A ladder of bounds on the lowest ¹A₁, ³A₁ and ³E levels of HeH₅⁵⁺ (regular octahedron, R = 3 bohr)

Two electrons move in the continuum around fixed nuclei: He and H(1) are the poles of a regular octahedron with every edge R, and H(2), H(3), H(4) and H(5) go round its equator, where R = 3. In atomic units Ĥ = h₁ + h₂ + 1/r₁₂, with h = −∇²/2 − 2/r_He − 1/r_H(1) − 1/r_H(2) − 1/r_H(3) − 1/r_H(4) − 1/r_H(5). Energies omit the nuclear repulsion, 8·1/3 + 4·2/3 + 2·1/4.243 + 2/4.243 ≈ 6.276. The point group is C4v, with He at (0, 0, 1.82), H(1) at (0, 0, −2.42) and H(2) at (2.12, 0, −0.30) and the others placed by symmetry. In each of the sectors ¹A₁ (totally symmetric), ³A₁ and ³E (transforming like x), the levels are E₀ ≤ E₁ ≤ …, with each multiplet counted once. Enclose E₀.

Bounds are rounded outwards (lower ones and ρ down, upper ones up). Percentage gaps come from the printed numbers.

The simplest bound unites the centres. With the hydrogen-like g_A = −∇²/2 − 7/r_A, h = (2/7)g_He + (1/7)g_H(1) + (1/7)g_H(2) + (1/7)g_H(3) + (1/7)g_H(4) + (1/7)g_H(5), so dropping the repulsion and filling each g's shells gives at least −49 for singlets (1s²) and −30.625 for triplets (1s 2s). The states of h below −1.24 are counted by the eigenvalues above 1 of its Birman–Schwinger kernel. Expanding that in 1710 Sturmians, with a bound on the rest, shows that eigenvalue number 22 is at most 0.99, so there are only 21: 7×a₁ + 5×e + 2×b₁ + 2×b₂. Gaussian orbitals |i⟩ approximate those, and 3×a₁ + b₁ + 2×e + b₂ more allow for correlation. Bounds on their residuals prove h ≥ Σ eᵢ|i⟩⟨i| − 1.24(1 − P), where P projects on all 30. These are the main ones used below, with their radius about the centre of charge, their mean inverse distance from each kind of centre (which shows where they sit) and their e:

orbital | √⟨r²⟩ | ⟨1/r_He⟩ | ⟨1/r_H(1)⟩ | ⟨1/r_H(2)⟩ | e
1a₁ | 1.92 | 1.95 | 0.24 | 0.34 | −3.596
2a₁ | 1.93 | 0.48 | 0.48 | 0.48 | −2.726
1e | 2.23 | 0.40 | 0.34 | 0.51 | −2.417
3a₁ | 2.48 | 0.36 | 0.97 | 0.37 | −2.205
4a₁ | 2.7 | 0.48 | 0.30 | 0.40 | −1.869
2e | 2.6 | 0.54 | 0.30 | 0.36 | −1.838
5a₁ | 3.0 | 0.56 | 0.40 | 0.35 | −1.651
3e | 3.1 | 0.31 | 0.41 | 0.38 | −1.469

¹A₁ has 10·11/2 (a₁⊗a₁) + 7·8/2 (e⊗e) + 3·4/2 (b₁⊗b₁) + 3·4/2 (b₂⊗b₂) = 95 configurations. ³A₁ has 10·9/2 (a₁⊗a₁) + 7·6/2 (e⊗e) + 3·2/2 (b₁⊗b₁) + 3·2/2 (b₂⊗b₂) = 72 configurations. ³E has 10·7 (a₁⊗e) + 7·3 (e⊗b₁) + 7·3 (e⊗b₂) = 112 configurations. Without repulsion a configuration has its bare energy, the sum of its e. A state with an electron outside P is only known to lie above −3.596 − 1.24 = −4.836, a ceiling on every bound from these orbitals. Bazley's projection restores part of the repulsion: by Cauchy–Schwarz, 1/r₁₂ is at least the operator that is (Q r₁₂ Q)⁻¹ on a set Q of configurations and 0 elsewhere, so that replacement lowers every level.

Alone in Q, a configuration is lifted by 1/⟨r₁₂⟩, which is less than its true ⟨1/r₁₂⟩, while the others stay at their bare energies. The lowest few are:

sector | configuration | bare | ⟨r₁₂⟩ | bare + 1/⟨r₁₂⟩ | ⟨1/r₁₂⟩
¹A₁ | (1a₁)² | −3.596 − 3.596 = −7.192 | 1.140 | −6.31 | 1.21
¹A₁ | 1a₁ 2a₁ | −3.596 − 2.726 = −6.322 | 2.733 | −5.96 | 0.485
¹A₁ | 1a₁ 3a₁ | −3.596 − 2.205 = −5.801 | 3.618 | −5.52 | 0.361
¹A₁ | 1a₁ 4a₁ | −3.596 − 1.869 = −5.465 | 2.746 | −5.10 | 0.505
³A₁ | 1a₁ 2a₁ | −3.596 − 2.726 = −6.322 | 2.872 | −5.97 | 0.393
³A₁ | 1a₁ 3a₁ | −3.596 − 2.205 = −5.801 | 3.658 | −5.53 | 0.319
³A₁ | 1a₁ 4a₁ | −3.596 − 1.869 = −5.465 | 2.848 | −5.11 | 0.434
³A₁ | 1a₁ 5a₁ | −3.596 − 1.651 = −5.247 | 2.995 | −4.91 | 0.408
³E | 1a₁ 1e | −3.596 − 2.417 = −6.013 | 2.874 | −5.67 | 0.390
³E | 1a₁ 2e | −3.596 − 1.838 = −5.434 | 2.652 | −5.06 | 0.474
³E | 2a₁ 1e | −2.726 − 2.417 = −5.143 | 3.140 | −4.82 | 0.357
³E | 1a₁ 3e | −3.596 − 1.469 = −5.065 | 3.812 | −4.80 | 0.305

With Q made of all configurations of the lowest orbitals (25 s in all), each sector's first two levels are bounded as follows:

orbitals | size of Q in ¹A₁ | E₀ ≥ | E₁ ≥ | size of Q in ³A₁ | E₀ ≥ | E₁ ≥ | size of Q in ³E | E₀ ≥ | E₁ ≥
1 | 1 | −6.322 | −6.315 | 0 | −6.322 | −5.801 | 0 | −6.013 | −5.434
2 | 3 | −6.315 | −5.913 | 1 | −5.974 | −5.801 | 0 | −6.013 | −5.434
4 | 4 | −6.314 | −5.911 | 1 | −5.974 | −5.801 | 2 | −5.666 | −5.434
5 | 7 | −6.311 | −5.905 | 3 | −5.970 | −5.513 | 3 | −5.665 | −5.434
7 | 12 | −6.308 | −5.897 | 6 | −5.962 | −5.512 | 5 | −5.663 | −5.434
11 | 20 | −6.292 | −5.888 | 11 | −5.960 | −5.507 | 14 | −5.656 | −5.065
21 | 49 | −6.284 | −5.884 | 33 | −5.957 | −5.501 | 55 | −5.650 | −5.029
25 | 66 | −6.277 | −5.882 | 47 | −5.956 | −5.500 | 78 | −5.649 | −5.019
30 | 95 | −6.251 | −5.871 | 72 | −5.954 | −5.497 | 112 | −5.647 | −5.017

For a normalized ψ of K symmetrized correlated Gaussians, λ = ⟨Ĥ⟩ is an upper bound and r = (Ĥ − λ)ψ is the residual. If λ < ρ ≤ E₁, then (Ĥ − E₀)(Ĥ − ρ) ≥ 0, which gives Temple's E₀ ≥ λ − ‖r‖²/(ρ − λ). Even with half its kinetic energy, h is certified to stay above −7.5. So with T the electrons' kinetic energy and any s > 0, Ĥ + c ≥ (T + s)/2 for c = 15 + s/2. Dividing the product by Ĥ + c discounts the residual's short wavelengths, and gives the weighted bound E₀ ≥ λ − μ(ρ + c)/(ρ − λ) for a certified μ ≥ 2⟨r|(T + s)⁻¹|r⟩. Both norms are rounded up far enough to cover the rounding of λ.

¹A₁ has ρ = −5.871, s = 5 and c = 17.5:

K | λ | ‖r‖² | μ | Temple's bound | weighted bound | seconds
2 | −6.047 | 5.69 | 0.163 | −38.4 | −16.818 | 0.2
4 | −6.135 | 4.16 | 0.0679 | −21.9 | −9.126 | 0.3
8 | −6.170 | 2.77 | 0.0235 | −15.44 | −7.084 | 0.8
16 | −6.181 | 1.75 | 0.00668 | −11.83 | −6.432 | 2.3
32 | −6.1843 | 0.675 | 0.00104 | −8.34 | −6.2230 | 7.3
64 | −6.18481 | 0.309 | 0.000115 | −7.170 | −6.18908 | 26
128 | −6.184865 | 0.112 | 1.56×10⁻⁵ | −6.542 | −6.185443 | 94

In the last row ρ − λ = 0.313865, so the weighted bound subtracts 1.56×10⁻⁵·11.629/0.313865 ≤ 0.000578.

³A₁ has ρ = −5.497, s = 5 and c = 17.5:

K | λ | ‖r‖² | μ | Temple's bound | weighted bound | seconds
2 | −5.823 | 4.87 | 0.142 | −20.8 | −11.052 | 0.2
4 | −5.902 | 3.50 | 0.0510 | −14.55 | −7.414 | 0.4
8 | −5.932 | 2.41 | 0.0188 | −11.48 | −6.451 | 0.9
16 | −5.941 | 1.05 | 0.00512 | −8.31 | −6.080 | 2.1
32 | −5.9446 | 0.624 | 0.000952 | −7.34 | −5.9702 | 6.2
64 | −5.94505 | 0.266 | 0.000123 | −6.539 | −5.94835 | 25
128 | −5.945105 | 0.122 | 1.70×10⁻⁵ | −6.218 | −5.945561 | 93

In the last row ρ − λ = 0.448105, so the weighted bound subtracts 1.70×10⁻⁵·12.003/0.448105 ≤ 0.000456.

³E has ρ = −5.017, s = 5 and c = 17.5:

K | λ | ‖r‖² | μ | Temple's bound | weighted bound | seconds
2 | −5.510 | 4.85 | 0.157 | −15.35 | −9.486 | 0.1
4 | −5.604 | 3.56 | 0.0516 | −11.67 | −6.702 | 0.3
8 | −5.628 | 1.98 | 0.0122 | −8.87 | −5.878 | 0.7
16 | −5.6344 | 1.12 | 0.00394 | −7.45 | −5.7141 | 1.8
32 | −5.6366 | 0.636 | 0.000881 | −6.67 | −5.6544 | 4.7
64 | −5.63707 | 0.236 | 0.000138 | −6.018 | −5.63985 | 15
128 | −5.637131 | 0.135 | 2.34×10⁻⁵ | −5.855 | −5.637603 | 50

In the last row ρ − λ = 0.620131, so the weighted bound subtracts 2.34×10⁻⁵·12.483/0.620131 ≤ 0.000472.

Here are the lower bounds together. In brackets is each one's gap to the best upper bound, relative to the ionization energy (the ion's ground energy, from a separate trial function, less this level's upper bound: −3.591 + 6.184 = 2.593 for ¹A₁, −3.591 + 5.945 = 2.354 for ³A₁, −3.591 + 5.637 = 2.046 for ³E).

method | ¹A₁ | ³A₁ | ³E
united centres | −49 (1651%) | −30.625 (1048%) | −30.625 (1221%)
bare | −7.192 (39%) | −6.322 (16%) | −6.013 (18%)
Bazley, one configuration | −6.322 (5.3%) | −5.974 (1.2%) | −5.666 (1.4%)
Bazley, 30 orbitals | −6.251 (2.6%) | −5.954 (0.38%) | −5.647 (0.48%)
Temple | −6.542 (14%) | −6.218 (12%) | −5.855 (11%)
weighted | −6.185443 (0.022%) | −5.945561 (0.019%) | −5.637603 (0.023%)
E₀ ∈ | [−6.185443, −6.184865] | [−5.945561, −5.945105] | [−5.637603, −5.637131]

³A₁ − ¹A₁ is in [0.239304, 0.240338], and the first row whose bound on ³A₁ proves that order is "Bazley, one configuration". ³E − ¹A₁ is in [0.547262, 0.548312], and the first row whose bound on ³E proves that order is "bare". Adding at least 6.276 for the centres puts ¹A₁ above 0.090, at least 2.937 above separated ground-state He + H⁺ + H⁺ + H⁺ + H⁺ + H⁺ (at most −(2 − 5/16)² ≤ −2.847, by a screened 1s² trial function). Adding at least 6.276 for the centres puts ³A₁ above 0.330, at least 2.830 above separated ground-state He⁺ + H + H⁺ + H⁺ + H⁺ + H⁺ (−2 − 1/2 = −2.5). The lowest triplet is ³A₁, as the same methods give ³E ≥ −5.637603, ³B₁ ≥ −5.373, ³B₂ ≥ −4.981 and at least −4.836 in every other sector. The last trial functions have these means, which are not bounds (Σ runs over the electrons, and equivalent centres are averaged):

state | kinetic energy | r₁₂ | 1/r₁₂ | Σ1/r_He | Σ1/r_H(1) | Σ1/r_H(2)
¹A₁ | 2.530 | 1.89 | 0.743 | 2.950 | 0.559 | 0.750
³A₁ | 2.501 | 3.14 | 0.352 | 2.369 | 0.801 | 0.815
³E | 2.649 | 3.09 | 0.355 | 2.305 | 0.594 | 0.860